Ground-state bootstrap of coupled anharmonic modes

On the whole of ℝ⁴, with ħ = 1, H = ½(p_x² + p_y² + p_z² + p_w²) + V and
  V = x² + x⁴ − 0.5y² + 0.25y⁴ + 0.5z² + z⁴ + 0.25w⁴ − 0.1yw − zw + 0.1xyz².
Bound the ground energy E₀ on both sides.

Bounds, including derived ones, are rounded outwards (lower ones down, upper ones up). Widths and growth factors come from the printed numbers, and keep two significant digits.

The ground state is invariant under (x, y, z, w) → (−x, −y, −z, −w). The partial derivatives of V are
  V_x = 4x³ + 0.1yz² + 2x
  V_y = 0.1xz² + y³ − y − 0.1w
  V_z = 0.2xyz + 4z³ + z − w
  V_w = w³ − 0.1y − z
Stationarity, ⟨[H, O]⟩ = 0, gives
  O = xp_x: ⟨p_x²⟩ = 4⟨x⁴⟩ + 0.1⟨xyz²⟩ + 2⟨x²⟩
  O = yp_y: ⟨p_y²⟩ = 0.1⟨xyz²⟩ + ⟨y⁴⟩ − ⟨y²⟩ − 0.1⟨yw⟩
  O = zp_z: ⟨p_z²⟩ = 0.2⟨xyz²⟩ + 4⟨z⁴⟩ + ⟨z²⟩ − ⟨zw⟩
  O = wp_w: ⟨p_w²⟩ = ⟨w⁴⟩ − 0.1⟨yw⟩ − ⟨zw⟩
  O = xp_y − yp_x: −4⟨x³y⟩ + 0.1⟨x²z²⟩ + ⟨xy³⟩ − 0.1⟨y²z²⟩ − 3⟨xy⟩ − 0.1⟨xw⟩ = 0
  O = xp_z − zp_x: −4⟨x³z⟩ + 0.2⟨x²yz⟩ + 4⟨xz³⟩ − 0.1⟨yz³⟩ − ⟨xz⟩ − ⟨xw⟩ = 0
So E₀ = ⟨ε⟩, with ε = 3x⁴ + 0.3xyz² + 0.75y⁴ + 3z⁴ + 0.75w⁴ + 2x² − y² − 0.2yw + z² − 2zw.

Every state has ⟨O†O⟩ ≥ 0, and the ground state also has ⟨O†[H, O]⟩ ≥ 0, as O cannot lower its energy. For O = ∂_x + W, with a polynomial W, these are ⟨P⟩ ≥ 0 and ⟨N⟩ ≥ 0, where
  P = xV_x + W² − W_x, N = ½V_xx − 2WV_x + 0.5|∇W|², and likewise in the other variables.

From below:
  O = ∂_x + 1.8x: P₁ = 4x⁴ + 0.1xyz² + 5.24x² − 1.8
  O = ∂_y + 0.4y − 0.1w: P₂ = 0.1xyz² + y⁴ − 0.84y² − 0.18yw + 0.01w² − 0.4
  O = ∂_z + 1.5z − 0.4w: P₃ = 0.2xyz² + 4z⁴ + 3.25z² − 2.2zw + 0.16w² − 1.5
  O = ∂_w − 0.1y − 0.4z + 0.8w: P₄ = w⁴ + 0.01y² + 0.08yz − 0.26yw + 0.16z² − 1.64zw + 0.64w² − 0.8
  ε − 0.5P₁ − 0.5P₂ − 0.5P₃ − 0.5P₄ = x⁴ + 0.1xyz² + 0.25y⁴ + z⁴ + 0.25w⁴ − 0.62x² − 0.585y² − 0.04yz + 0.02yw − 0.705z² − 0.08zw − 0.405w² + 2.25
This is 1.42 plus a sum of squares, whose exact Gram matrix has size 9.
Hence E₀ ≥ 1.42.

From above:
  O = ∂_x + 2.5x: N₅ = −20x⁴ − 0.5xyz² − 4x² + 4.125
  O = ∂_y + 1.9y: N₆ = −0.38xyz² − 3.8y⁴ + 5.3y² + 0.38yw + 1.305
  O = ∂_z + 2.7z − 0.1w: N₇ = −1.08xyz² + 0.04xyzw − 21.6z⁴ + 0.8z³w + 0.1xy + 0.6z² + 5.6zw − 0.2w² + 4.15
  O = ∂_w − 0.1z + 1.8w: N₈ = 0.2zw³ − 3.6w⁴ − 0.02yz + 0.36yw − 0.2z² + 3.6zw + 1.5w² + 1.625
  −ε − 0.23N₅ − 0.21N₆ − 0.18N₇ − 0.26N₈ = 1.6x⁴ + 0.0892xyz² − 0.0072xyzw + 0.048y⁴ + 0.888z⁴ − 0.144z³w − 0.052zw³ + 0.186w⁴ − 1.08x² − 0.018xy − 0.113y² + 0.0052yz + 0.0266yw − 1.056z² + 0.056zw − 0.354w² − 2.3923
This is −3.3 plus a sum of squares, whose exact Gram matrix has size 9.
Hence E₀ ≤ 3.3.

Give weight 1 to x, y, z and w and weight 2 to each momentum. Both conditions, for all O up to a total weight, and stationarity, for products of two such O, form a semidefinite program in the moments. Its least and greatest ⟨H⟩ bound E₀, and its duals are checked exactly. The width between the bounds is relative to the zero-point energy, E₀ − min V ≈ 2.70.

constraints | free moments | lower | upper | width | seconds
⟨V⟩ with position moments only | 45 | −0.4475 | none | — | 0.04
weight 2, without ⟨O†[H, O]⟩ ≥ 0 | 39 | 1.50 | none | — | 0.06
weight 2 (19 operators) | 39 | 1.50 | 3.13 | 0.60 | 0.08
weight 3 (55 operators) | 143 | 2.244 | 2.38 | 0.050 | 2

Trial states give E₀ ≤ 2.299 (Hartree product) and E₀ ≤ 2.256 (15 oscillator states a variable).

With constraints left out at weight 3, each bound's distance from the opposite end of the best interval, [2.244, 2.256], grows by the factor in brackets:

restriction | lower | upper
momenta appear in no product | 2.235 (×1.8) | 3.03 (×5.8)
no O above weight 2 mixes three variables | 2.244 (×1.0) | 2.38 (×1.0)
⟨O†O⟩ only without momenta | 0.53 (×140) | 3.05 (×5.9)
no O of weight 3 acts on w | 2.09 (×14) | 2.58 (×2.5)

The same constraints bound other means. The further columns are uncertified.

mean of | certified at weight 3 | a loose optimum at weight 2, without ⟨O†[H, O]⟩ ≥ 0 | Hartree product state
x² | [0.2293, 0.2349] | 0.2829 | 0.23
y² | [0.58, 0.79] | 1.20 | 0.67
z² | [0.260, 0.277] | 0.39 | 0.26
w² | [0.462, 0.518] | 0.79 | 0.46
xy | [−0.012, 0.005] | −0.012 | 0 within 10⁻⁴
zw | [0.069, 0.099] | 0.23 | 0 within 10⁻⁴
yw | [−0.02, 0.12] | 0.18 | 0 within 10⁻⁴
x⁴ | [0.1521, 0.1580] | 0.08006 | 0.15
p_x² | [1.077, 1.093] | 0.88 | 1.08

The loose optimum has ⟨x⁴⟩/⟨x²⟩² = 1.00, as if |x| took a single value, while the true ratio is in [2.75, 3.01]. The covariance of x and y is in [−0.012, 0.005], which leaves its sign open. O = −0.01x + y + 0.07z + 0.23w has zero mean, ⟨O[H, O]⟩ ≤ 0.529 and ⟨O²⟩ ≥ 0.6199, so E₁ − E₀ ≤ 0.854 (diagonalization gives 0.712).